Classical spins with Kitaev and Dzyaloshinskii–Moriya terms on the kagome lattice, with J₁, K₁, D₁ and J₂

The infinite kagome lattice consists of the integer points (x, y) with x and y not both even, with metric R² = x² + xy + y². Each site has a classical unit vector S in three dimensions, and each pair of class 1 has the energy J₁ S·S′ + K₁ S_γS′_γ + D₁ n·(S×S′) and each pair of class 2 has the energy J₂ S·S′. For the separation (x, y) from S to S′, n is the shortest integer vector along (x + y, −x, −y), and γ is the axis on which n vanishes.

class | R² | example | pairs per site
1 | 1 | (1,0) to (0,1) | 2
2 | 3 | (−1,0) to (0,1) | 2

Bound the ground-state energy per site, E₀, for (J₁, K₁, D₁, J₂) = (−2, −5, −4, 1), (−4, 6, 3, 1), (3, 5, −5, 1) and (1, −4, −6, −1).

Decimal bounds, including those on singular values, are rounded outwards (lower ones down, upper ones up). Gaps come from the printed bounds.

The Luttinger–Tisza method relaxes |S| = 1 on every site to ⟨|S|²⟩ = 1 on average. The energy is then a quadratic form in Fourier modes, so E₀ ≥ min λ(k), where λ is the lowest eigenvalue of Λ = ½ Σ M e^(ik·r), summed over the separations r from one sublattice to another, with M the matrix of a bond S·MS′. Here k·r = ux + vy, and the sublattices are those of (0,1), (1,0) and (1,1). The nonzero upper entries are
Λ(1x,2x) = J₁ cos(u−v) + K₁ cos(u−v) + J₂ cos(u+v)
Λ(1x,2y) = Λ(1x,2z) = D₁ i sin(u−v)
Λ(1x,3x) = Λ(1y,3y) = J₁ cos u + J₂ cos(u−2v)
Λ(1x,3z) = Λ(1y,3z) = D₁ i sin u
Λ(1y,2x) = Λ(1z,2x) = −D₁ i sin(u−v)
Λ(1y,2y) = Λ(1z,2z) = J₁ cos(u−v) + J₂ cos(u+v)
Λ(1z,3x) = Λ(1z,3y) = −D₁ i sin u
Λ(1z,3z) = J₁ cos u + K₁ cos u + J₂ cos(u−2v)
Λ(2x,3x) = Λ(2z,3z) = J₁ cos v + J₂ cos(2u−v)
Λ(2x,3y) = Λ(2z,3y) = −D₁ i sin v
Λ(2y,3x) = Λ(2y,3z) = D₁ i sin v
Λ(2y,3y) = J₁ cos v + K₁ cos v + J₂ cos(2u−v)

Symmetric points of the zone, with some exact eigenvalues, are:
k₁ = (0°, 0°): −J₁ − K₁ − J₂ (×3), and six more
k₂ = (90°, 0°): J₂ − J₁, and eight more
k₃ = (−60°, 60°): (J₁ + K₁ − 2J₂)/2, and eight more

For (−2, −5, −4, 1), the largest singular value of M is at most 9.729 in class 1 and 1 in class 2, so term by term E₀ ≥ −2·9.729 − 2·1 ≥ −21.46.
In floating point, λ = −6.3166, −10.5408, −10.2042 at the symmetric points. The least found is −10.9655, at k = (83.8°, 41.9°). A grid of N steps along each reciprocal period misses at most B(2π/N)²/8, where B sums bounds on Λ's second derivatives in those phases. With B = 23/2, the grids N = 8, 64, 8192 (refined only where needed, in interval arithmetic) have the least λ = −10.9386, −10.9653, −10.96546, and so prove E₀ ≥ −11.83, −10.980, −10.9655, in 0.4 s. The eigenvector there would need |S|² = (0.94, 1.12, 0.94) on the sublattices.
Noncoplanar spins, optimized in the 12-site cell with periods (2,2), (4,−4) (directions not listed), have energies per site, coupling by coupling, of (−1.68541, −1.86785, −6.92261, −0.39740) and E ≤ −10.8732. So −10.9655 ≤ E₀ ≤ −10.8732. Relative to the size of the upper bound, the gaps were 97% (terms) and 0.85% (Luttinger–Tisza).

For (−4, 6, 3, 1), the largest singular value of M is at most 7.359 in class 1 and 1 in class 2, so term by term E₀ ≥ −2·7.359 − 2·1 ≥ −16.72.
Here λ = −3, −8.5745, −8.1630 at the symmetric points. The least found is −8.5745, at k₂. With B = 17/2, the grids N = 8, 64, 8192 each have the least λ = −8.5745, and so prove E₀ ≥ −9.23, −8.585, −8.5746, in 0.2 s.
Noncoplanar spins, optimized in the 12-site cell with periods (4,0), (0,4) (directions not listed), have energies (−2.40947, −0.22190, −5.33498, −0.60090) and E ≤ −8.5672. So −8.5746 ≤ E₀ ≤ −8.5672. The gaps were 95% (terms) and 0.086% (Luttinger–Tisza).

For (3, 5, −5, 1), the largest singular value of M is at most 11.459 in class 1 and 1 in class 2, so term by term E₀ ≥ −2·11.459 − 2·1 ≥ −24.92.
Here λ = −9, −11.0828, −9.5737 at the symmetric points. The least found is −12.3023, at k = (29.8°, −29.8°). With B = 14, the grids N = 8, 64, 8192 have the least λ = −12.2212, −12.3018, −12.3023, and so prove E₀ ≥ −13.31, −12.319, −12.3024, in 0.7 s. The eigenvector there would need |S|² = (1.20, 1.20, 0.60) on the sublattices.
Noncoplanar spins, optimized in the 36-site cell with periods (6,0), (−4,8) (directions not listed), have energies (−1.79167, −3.06516, −6.42211, −0.52633) and E ≤ −11.8052. So −12.3024 ≤ E₀ ≤ −11.8052. The gaps were 111% (terms) and 4.2% (Luttinger–Tisza).

For (1, −4, −6, −1), the largest singular value of M is at most 10.545 in class 1 and 1 in class 2, so term by term E₀ ≥ −2·10.545 − 2·1 ≥ −23.09.
Here λ = −4, −11.2757, −10.8838 at the symmetric points. The least found is −11.2841, at k = (81.9°, 0°). With B = 12, the grids N = 8, 64, 8192 have the least λ = −11.2757, −11.2841, −11.2841, and so prove E₀ ≥ −12.21, −11.299, −11.2842, in 0.6 s. The eigenvector there would need |S|² in about the ratio 1 : 0.45 : 0.45 on the sublattices.
Noncoplanar spins, optimized in the 12-site cell with periods (4,0), (0,4) (directions not listed), have energies (0.29020, 0.18535, −11.73691, 0.23294) and E ≤ −11.0284. So −11.2842 ≤ E₀ ≤ −11.0284. The gaps were 109% (terms) and 2.3% (Luttinger–Tisza).